A particle in a convex heptagon

The vertices are A(6, 0), B(9, 6), C(7, 8), D(6, 8), E(2, 6), F(0, 3) and G(0, 2). Bound the lowest eigenvalue λ of the continuum −∇² with hard walls.

Bounds are rounded outwards (lower ones down, upper ones up), and mean energies are rounded up. Gaps and errors come from the printed bounds.

Each side has a linear function d that vanishes on it, and a point's distance from it is d/|∇d|.

side | function | length | value at (5, 4) | length/distance
AB | d₁ = y + 12 − 2x | 3√5 | 6 | 5/2
BC | d₂ = 15 − x − y | 2√2 | 6 | 2/3
CD | d₃ = 8 − y | 1 | 4 | 1/4
DE | d₄ = x + 10 − 2y | 2√5 | 7 | 10/7
EF | d₅ = 3x + 6 − 2y | √13 | 13 | 1
FG | d₆ = x | 1 | 5 | 1/5
GA | d₇ = x + 3y − 6 | 2√10 | 11 | 20/11

The area is S = 44, the perimeter P = 25.939, and the last column adds up to Q = 7.8634. As 5d₁ + 7d₄ + 3d₇ = 112, the inradius is R ≤ 112/(5√5 + 7√5 + 3√10) ≤ 3.084. With j = 2.4048255… the first zero of J₀, the classical inequalities for convex regions give:

name | inequality | bound
Hersch | λ ≥ (π/2R)² | 0.2594
Makai | λ ≥ (πP/4S)² | 0.2143
Faber–Krahn | λ ≥ πj²/S | 0.4129
Pólya–Szegő | λ ≤ j²Q/2S | 0.5168
Pólya | λ ≤ (πP/2S)² | 0.8576

Next, |∇ψ|² = (11/56)(∂xψ + 2∂yψ)² + (1/24)(3∂xψ − 2∂yψ)² + (1/21)(3∂xψ − ∂yψ)². The longest chords in these directions are (25/7)×(1, 2) (between C and (24/7, 6/7)), (24/13)×(3, −2) (between A and (6/13, 48/13)) and (15/7)×(3, −1) (between F and (45/7, 6/7)). On a chord t×v, the squared derivative along v costs at least π²/t², so λ ≥ π²(77/5000 + 169/13824 + 7/675) ≥ 0.3750.

Barta's bound is the infimum of −∇²φ/φ for a positive φ. With φ = d₁^0.8 d₂^0.6 d₃^0.1 d₄^0.9 d₅^0.1 d₆^0.5 d₇^0.9 that ratio is

0.8/d₁² + 0.48/d₂² + 0.09/d₃² + 0.45/d₄² + 1.17/d₅² + 0.25/d₆² + 0.9/d₇² − 0.96/(d₁d₂) + 0.16/(d₁d₃) + 5.76/(d₁d₄) + 1.28/(d₁d₅) + 1.6/(d₁d₆) − 1.44/(d₁d₇) − 0.12/(d₂d₃) − 1.08/(d₂d₄) + 0.12/(d₂d₅) + 0.6/(d₂d₆) + 4.32/(d₂d₇) − 0.36/(d₃d₄) − 0.04/(d₃d₅) + 0.54/(d₃d₇) − 1.26/(d₄d₅) − 0.9/(d₄d₆) + 8.1/(d₄d₇) − 0.3/(d₅d₆) + 0.54/(d₅d₇) − 0.9/(d₆d₇).

Exact Bernstein coefficients on 24 triangles show it to be at least 0.333. At (4.4, 4.2), where d = (7.4, 6.4, 3.8, 6, 10.8, 4.4, 11), it is 0.3344. This bound is below Faber–Krahn's.

Crouzeix–Raviart elements prove λ₂ ≥ 0.967, so Temple's bound is mean − variance/(0.967 − mean). The trial states are d₁d₂d₃d₄d₅d₆d₇ times a polynomial. The mean energy and variance below belong to the polynomial that is best for Temple, and Rayleigh's upper bound has its own.

degree | terms | mean | variance | Temple | Rayleigh | gap/Rayleigh | time
0 | 1 | 0.6934 | 0.294 | no bound | 0.6934 | – | 8 ms
1 | 3 | 0.5583 | 0.09962 | 0.3145 | 0.5405 | 42% | 9 ms
2 | 6 | 0.5409 | 0.08064 | 0.3516 | 0.4981 | 29% | 10 ms
4 | 15 | 0.52875 | 0.07251 | 0.3632 | 0.4729 | 23% | 20 ms
6 | 28 | 0.5103 | 0.05801 | 0.3832 | 0.4669 | 18% | 30 ms
8 | 45 | 0.4958 | 0.04412 | 0.4021 | 0.4653 | 14% | 50 ms

Lehmann–Goerisch with 976 quintic finite-element functions gives 0.4642567 ≤ λ ≤ 0.4642570. Measured from the latter, Temple's error at degree 8 is about 60 times Rayleigh's. At D, with 153.4°, ψ grows as r^1.17, but these polynomials as r².